A donor in an oblate valley and a parabolic well

The masses along x, y and z are 1, 1 and 0.5. In effective atomic units H = ½p_x² + ½p_y² + p_z² + z² − 1/r. Enclose E, the second level with L_z = m = 0 and even parity under z → −z, in the 3D continuum.

Bounds are rounded outwards (lower ones down, upper ones up). Gaps and percentages come from the printed numbers.

Without the attraction the spectrum starts at E₀ = 1, the zero-point energy of the well.

Lowering every inverse mass to 1 and dropping the harmonic term leaves a Coulomb level with n = 2, so E ≥ −1/(2·1·2²) ≥ −0.1250.

To prove E ≥ ε, show that H − ε has at most one negative eigenvalue. For a share t of the kinetic energy, write H − ε = [t(p² + λ²)/2 − 1/r] + W. The bracket is diagonal in the Sturmians, which are Coulomb functions with the common exponent λ and ⟨1/r⟩ = 1. Its entries are tλn − 1, with n = radial nodes + ℓ + 1, so only the first few are negative. W is a sum of squares ‖Xψ‖². Projecting each Xψ on a few Sturmians can only lower it, and leaves a finite matrix (Bazley–Fox).

Take t = 1, λ = 0.4 and ε = 0.4199, so that W = 0.5|p_z − iz|² + 0.5z² + 0.0001 in this sector, where |X|² means X†X. Drop the last term, which is positive. Let c₁ to c₈ be ψ's coefficients on (nℓ) = 1s, 2s, 3s, 3d, 4s, 4d, 5s, 5d. The bracket is nonnegative on all others, and on these it gives
  −0.6c₁² − 0.2c₂² + 0.2c₃² + 0.2c₄² + 0.6c₅² + 0.6c₆² + c₇² + c₈².
Projected on n ≤ 3, the term in |p_z − iz|² adds
  6.6225(c₁ − 2.3648c₂ + 2.0925c₃ + 2.8903c₄ − 0.68724c₅ − 1.2612c₆ + 0.042206c₇ + 0.070624c₈)²
  + 15.234(c₂ − 2.7072c₃ − 1.4542c₄ + 2.4374c₅ + 2.9548c₆ − 0.71559c₇ − 1.1974c₈)².
The term in z² adds
  7.8125(c₁ − (3√2/2)c₂ + √3 c₃ + √6 c₄ − (1/2)c₅ − c₆)²
  + 19.531(c₂ − √6 c₃ − (4√3/5)c₄ + (3√2/2)c₅ + (9√2/5)c₆ − (√10/5)c₇ − (2√7/5)c₈)².
The sum has the diagonal 13.8, 107, 281, 172, 184, 279, 16.6, 44.7. Eliminating c₈ down to c₁ gives the pivots 44.7, 1.35, 20.6, 1.15, 14.7, 0.421, −0.0090, 1.53. With only one negative pivot, E ≥ 0.4199.

Now every square is projected on n ≤ N + 1 and ℓ ≤ max ℓ + 1. The upper bound is Rayleigh–Ritz's on n ≤ N, with its own λ, and both are checked in interval arithmetic.
N | max ℓ | functions | λ | t | lower | upper | gap/binding | seconds, given λ
2 | 1 | 2 | 1.1 | 0.32 | 0.63 | 3.2 | 17 | 0.09
3 | 2 | 4 | 1 | 0.3 | 0.69 | 1.44 | 4.9 | 0.09
5 | 4 | 9 | 1.2 | 0.19 | 0.768 | 1.07 | 2.0 | 0.1
7 | 6 | 16 | 1.2 | 0.15 | 0.812 | 0.96 | 0.97 | 0.1
10 | 9 | 30 | 1.5 | 0.098 | 0.8399 | 0.897 | 0.38 | 0.1
14 | 13 | 56 | 2 | 0.061 | 0.8464 | 0.863 | 0.11 | 0.1
20 | 17 | 108 | 2.5 | 0.042 | 0.84771 | 0.8523 | 0.030 | 0.1
28 | 21 | 198 | 3 | 0.03 | 0.84796 | 0.8494 | 0.0095 | 0.2
40 | 27 | 378 | 4 | 0.017 | 0.848016 | 0.84824 | 0.0015 | 0.5
55 | 35 | 684 | 5 | 0.011 | 0.848026 | 0.848047 | 1.4e-4 | 2
The binding energy obeys 0.151953 ≤ E₀ − E ≤ 0.151974, and relative gaps use its lower end. The earlier lower bounds fall short of the best upper one by 640% (heaviest mass) and 282% (the worked projection).

At N = 28 and ε = 0.84796, W = 0.485(p_x² + p_y²) + 0.985|p_z − iz|² + 0.015z² + 0.00204. Without the term in p_x² + p_y², the bound is −0.7; without |p_z − iz|², the bound is 0.52; without z², the bound is 0.8405.

Keeping only the lowest angular momenta, at N = 28 and the same λ, with t searched afresh:
max ℓ | its weight in ψ at N = 55 (uncertified) | lower | upper
0 | 0.3945 | 0.66 | 2.5
2 | 0.3206 | 0.759 | 1.30
4 | 0.1601 | 0.814 | 1.04
6 | 0.0711 | 0.8429 | 0.941
8 | 0.0306 | 0.8454 | 0.896

The best Ritz function's moments (uncertified) are ⟨1/r⟩ ≈ 0.277, ⟨x² + y²⟩ ≈ 29.3, ⟨z²⟩ ≈ 0.493, ⟨p_x² + p_y²⟩ ≈ 0.245 and ⟨p_z²⟩ ≈ 0.509.

Other levels, bounded the same way:
sector | level | lower | upper | level − E ≥ | ≤
m = 1, even in z | 1 | 0.80548 | 0.80550 | −0.04257 | −0.04252
m = 2, even in z | 1 | 0.9216 | 0.9240 | 0.0735 | 0.0760
m = 0, even in z | 1 | 0.27912 | 0.27918 | −0.56893 | −0.56884

Varying the coefficient of z²:
coefficient of z² | E₀ | binding at least | at most
0.16 | 0.4 | 0.13971 | 0.13973
0.64 | 0.8 | 0.14887 | 0.14896
1 | 1 | 0.15195 | 0.15198
2.56 | 1.6 | 0.1568 | 0.1584